A band-filling lower bound for the Hubbard model on the triangular lattice at n = 5/3

Spin-½ electrons move on an infinite two-dimensional lattice. The bond vectors, in the lattice basis, are (1,0), (0,1), (1,1). Each site has six bonds.

  H = −Σ_bonds t T_ij + Σ_sites U d_i,

with T_ij = Σ_σ (c†_iσ c_jσ + h.c.), n_i = n_i↑ + n_i↓ and d_i = n_i↑ n_i↓. Here t = 1 and U = 2. There are n = 5/3 electrons per site, and e is the ground-state energy per site. How well does Pauli's principle for the Hubbard operators bound e?

Bounds are rounded outwards (lower ones down, upper ones up), and a tiny safety margin can shift even round values. Gaps come from the printed numbers.

All sites are equivalent, so a ground state averaged over lattice symmetries and spin rotations has ⟨n_iσ⟩ = 5/6. Split c_σ into ξ_σ = c_σ(1 − n_−σ) and η_σ = c_σ n_−σ. Their mean anticommutators are 1/6 and 5/6, with no cross term. On a site Σ_σ η†η = 2d and ξ†η = 0, so for any μ and λ, H − μN is a quadratic form in (ξ, η). Each level ε of the hopping matrix gives it the block [[ε − μ, ε − λ], [ε − λ, ε − μ + 1]]. Since 0 ≤ A†A ≤ {A, A†} for any sum A of these operators, the matching block of occupations lies between 0 and diag(1/6, 5/6). Its least energy f is the sum of the negative eigenvalues of that diagonal matrix times the form's block. They solve E² − τE + D = 0, with τ the product's trace and D its determinant. With both spins,
  e ≥ (5/3)μ + 2 avg f(ε),
where avg is the mean over the levels.

The band is ε = −2 cos k₁ − 2 cos k₂ − 2 cos(k₁ + k₂). Let w sum the products of t over the walks of j steps from the origin to each site. By j:
    1: 1 on (−1,−1), (−1,0), (0,−1), (0,1), (1,0), (1,1). Σw² = 6.
    2: 6 on (0,0); 2 on (−2,−1), (−1,−2), (−1,−1), (−1,0), (−1,1), (0,−1), (0,1), (1,−1), (1,0), (1,1), (1,2), (2,1); 1 on (−2,−2), (−2,0), (0,−2), (0,2), (2,0), (2,2). Σw² = 90.
    3: 15 on 6 sites; 12 on (0,0); 6 on 12 sites; 3 on 12 sites; 1 on 6 sites. Σw² = 2040.
    4: 90 on (0,0); 60 on 6 sites; 48 on 6 sites; 34 on 6 sites; 16 on 12 sites; 12 on 6 sites; 6 on 6 sites; 4 on 12 sites; 1 on 6 sites. Σw² = 54810.
    5: 360 on (0,0); 340 on 6 sites; 220 on 6 sites; 200 on 6 sites; 120 on 12 sites; 75 on 6 sites; 40 on 6 sites; 35 on 12 sites; 20 on 6 sites; 10 on 12 sites; 5 on 12 sites; 1 on 6 sites. Σw² = 1588356.
    6: 2040 on (0,0); 1680 on 6 sites; 1320 on 6 sites; 1095 on 6 sites; 690 on 12 sites; 530 on 6 sites; 330 on 6 sites; 270 on 12 sites; 156 on 6 sites; 90 on 12 sites; 66 on 12 sites; 30 on 6 sites; 20 on 6 sites; 15 on 12 sites; 6 on 12 sites; 1 on 6 sites. Σw² = 47977776.
The moment M_j = avg ε^j is (−1)^j w at the start, and M_2j = Σw². These and longer walks give M_1 = 0, M_2 = 6, M_3 = −12, M_4 = 90, M_5 = −360, M_6 = 2040, M_7 = −10080 and M_8 = 54810.

A site's |t| add up to 6, so x = ε/6 lies in [−1, 1], and any polynomial p(x) ≤ f there gives a bound. It suffices that p ≤ 0, p ≤ τ and p² − τp + D ≥ 0, which exact root isolation confirms. The mean of x^j is M_j/6^j.
  μ = 3.1, λ = 2.5: τ = ε − 34/15, D = −(1/36)ε + 13/360, p = −2.714x² + 5.018x − 2.356, and 31/6 + 2(−2.356 − 2.714 × 1/6) gives e ≥ −0.4500.
  μ = 3.1, λ = 2.5: τ = ε − 34/15, D = −(1/36)ε + 13/360, p = −3.629x⁴ − 4.343x³ − 0.711x² + 6.352x − 2.291, and 31/6 + 2(−2.291 − 0.711 × 1/6 − 4.343 × (−1/18) − 3.629 × 5/72) gives e ≥ 0.3261.
  μ = 3.2, λ = 2.6: τ = ε − 71/30, D = −(1/36)ε + 7/180, p = −7.074x⁶ − 13.826x⁵ − 7.245x⁴ + 0.386x³ + 0.836x² + 6.03x − 2.394, and 16/3 + 2(−2.394 + 0.836 × 1/6 + 0.386 × (−1/18) − 7.245 × 5/72 − 13.826 × (−5/108) − 7.074 × 85/1944) gives e ≥ 0.4364.
For the last, with each entry rounded from its exact value:
ε | τ | D | roots | f | p
−6 | −8.367 | 0.206 | −8.342, −0.025 | −8.367 | −8.467
−4.5 | −6.867 | 0.164 | −6.843, −0.024 | −6.867 | −6.880
−3 | −5.367 | 0.122 | −5.344, −0.023 | −5.367 | −5.380
−1.5 | −3.867 | 0.081 | −3.846, −0.021 | −3.867 | −3.872
0 | −2.367 | 0.039 | −2.350, −0.017 | −2.367 | −2.394
1.5 | −0.867 | −0.003 | −0.870, 0.003 | −0.870 | −0.872
3 | 0.633 | −0.044 | −0.064, 0.697 | −0.064 | −0.117
4.5 | 2.133 | −0.086 | −0.040, 2.173 | −0.040 | −4.071
6 | 3.633 | −0.128 | −0.035, 3.668 | −0.035 | −23.287

Upper bounds come from trial states. Uncorrelated sites, filled at random so as to minimize just the on-site terms, have energy 4/3. A Hartree–Fock state with no appreciable local spins and about equal densities on all sites gives e ≤ 0.5243. Separate strips holding 5/6 of the bonds, in matrix-product states of bond dimension 50, give e ≤ 0.5980. A gap is the distance from a lower bound to 0.5243, relative to the energy 4/3 − 0.5243 ≈ 0.8090 gained over the uncorrelated sites.

Higher degrees use longer walks:
highest degree allowed | μ | λ | lower bound | gap | seconds
2 | 3.1 | 2.5 | −0.4500 | 120% | 0.3
4 | 3.1 | 2.5 | 0.3261 | 24% | 0.2
6 | 3.2 | 2.6 | 0.4364 | 11% | 0.3
8 | 3.26 | 2.63 | 0.4563 | 8.4% | 0.2
12 | 3.23 | 2.61 | 0.4601 | 7.9% | 0.5
16 | 3.21 | 2.57 | 0.4687 | 6.9% | 0.5
24 | 3.19 | 2.5 | 0.4768 | 5.9% | 1

Bounding the two parts of H separately gives −0.8764 for the free band (at degree 24) and 4/3 for the on-site term, or 0.4569 together, a gap of 8.3%. With λ = μ, so that no multiple of ξ†η = 0 is added to H − μ Σ c†c, degree 24 gives 0.1430 in place of 0.4768.

Anderson's bound instead spreads one cell of H − μN over equivalent terms of an operator h on the sites 00 01 10 11 12 21, numbered from 1, and takes its lowest level over all particle numbers. Sites are named by position, so 10 is the site at (1,0). The best weights, at μ = 4.73, round to
  h = −0.53(T_12 + T_13)/2 − 0.51 T_14 − 0.96(T_24 + T_34)/2 − 0.5(T_25 + T_36)/2 − 0.5(T_45 + T_46)/2 + 1.04 d_1 + 0.96(d_5 + d_6)/2 − 1.46 n_1 − 0.97(n_2 + n_3)/2 − 0.96 n_4 − 1.34(n_5 + n_6)/2.
With 0, 1, 2, … electrons the lowest levels are about 0.00, −2.15, −4.18, −5.07, −5.91, −6.64, −7.18, −7.41, −7.529, −7.535, −7.540, −7.535, −7.46. The proved minimum gives e ≥ −7.5400 + 4.73 × 5/3 ≥ 0.3433. A separate certificate, not shown, has less rounded coefficients, and its own minimum over all particle numbers gives 0.3492.
Below, n varies, and new upper bounds are from mean-field states.
n | separate parts | degree 24 | cluster | upper bound
1 | −1.9912 | −1.5930 | −2.2142 | −1.4764
5/4 | −1.1845 | −1.0093 | −1.4012 | −0.8880
3/2 | −0.2328 | −0.1795 | −0.4225 | −0.0910
5/3 | 0.4569 | 0.4768 | 0.3492 | 0.5243
7/4 | 0.8189 | 0.8289 | 0.7499 | 0.8598
The cluster never beats the degree-24 bound here.

Result: 0.4768 ≤ e ≤ 0.5243, a gap of 5.9%. The lower bound comes from band filling at degree 24, by a separate certificate that is not shown.